Bose–Bose mixture on the square tube at filling 1/2 + 1/2

Each site of the infinite square tube (four legs, joined by a ring of rungs at every step) holds any number of bosons a and b, with n = n_a + n_b. A site has 2 leg bonds and 2 rung bonds.
H = −Σ_leg K_ij − Σ_rung K_ij + Σ u_i, with K_ij = a_i†a_j + b_i†b_j + h.c. and u = 20n_a(n_a − 1) + 40n_b(n_b − 1) + 60n_a n_b.
Bound e, the lowest energy per site at mean density ⟨n_a⟩ = 1/2 and ⟨n_b⟩ = 1/2.

Bounds and percentage ranges are rounded outwards (lower ends down, upper ends up). Gaps and other percentages come from the printed numbers.

Anderson's bound writes H as a sum of overlapping cluster Hamiltonians h, each at least its lowest level. A chemical potential handles the density: replacing u by v = u − 2.83n_a − 3.21n_b shifts e by −3.02. Each h conserves N = Σ n, so small N can be diagonalized (levels at or near the minimum are rounded down, to certified floors). For the tail of large N, h is bounded by a sum of one-site floors, since ±K_ij ≤ n_i + n_j, and minimizing over the composition gives u ≥ 20n² − 20n_a − 40n_b. Of the coefficients of n_a and n_b, the lower is used for n.
A leg bond has h = −K₁₂ + ¼(v₁ + v₂). On |a, b⟩, |ab, 0⟩ (symmetrized) it is [−1.51, −2; −2, 13.49]. For N = 0…4 the lowest levels, with their (N_a, N_b), are 0, −1.8026 (0, 1), −1.8031 (0, 2), 5.742 (3, 0), 16.079 (4, 0). For whole n the floor is 5n² − 11.8025n ≥ 10n − 23.605 on each end, so h ≥ 10N − 47.21, which is at least 2.79 from N = 5 on.
A rung bond has the same h as a leg bond.
So e ≥ 3.02 − 1.8031 − 1.8031 ≥ −0.587.

Trial states bound e from above. The best Gutzwiller product of one-site states that was found without phase separation has n = 1. On-site energy 0 and hopping 0 give e ≤ 0.000. Products of clusters of 2 sites, holding 1/2 of the rung bonds, give −0.037. Matrix-product states of bond dimension 2, 4, 8 and 12 give −0.038, −0.090, −0.106 and −0.130. Separating the species, each at density 1, in a matrix-product state and a Mott state dressed with particle–hole pairs, gives 1/2 × (−0.201) + 1/2 × (−0.099), or e ≤ −0.150.

In the table, a cluster's bonds first have equal weights within a class, each with its share of its ends. Then each u, n_a, n_b and bond gets its own weight. The chemical potential is optimized for every entry. Sectors up to the listed N are certified one by one, on symmetric states, which hold the lowest level by Perron–Frobenius. A star is all the bonds at one site. An asterisk means that the tail's floor is reached, so a higher N could do better. Gaps from the reweighted bounds to −0.150 are relative to T = 0.303, the size of the retained hopping energy in the phase-separated state.
clusters | sites | N ≤ | states in the largest sector | e ≥ (equal) | e ≥ (reweighted) | gap | seconds
bonds | 2, 2 | 18 | 50 | −0.584 | −0.584 | 143% | 2
pairs of adjacent bonds of one class | 3, 3 | 10 | 225 | −0.403 | −0.357 | 68% | 3
4-rings | 4, 4 | 10 | 784 | −0.358 | −0.306 | 51% | 4
stars | 5 | 13 | 19100 | −0.266* | −0.225* | 25% | 77

For the stars, leaving the weights of n or of u unoptimized gives −0.266 or −0.253. With all weights free, also making equivalent sites agree on every P(n) up to n = 4 gives −0.198. Thus −0.198 ≤ e ≤ −0.150, and the Gutzwiller bound is too high by 49% to 66% of T.

With the hopping scaled by s, using reweighted 4-rings (the Gutzwiller bound stays at 0):
s | e ≥
1/4 | −0.019
1/2 | −0.076
3/4 | −0.171
5/4 | −0.481
3/2 | −0.699
2 | −1.263
As e is concave in s, the true hopping energy at s = 1 is at least (−0.699 + 0.15)/0.5 = −1.098 and at most (−0.15 + 0.019)/0.75 < −0.174.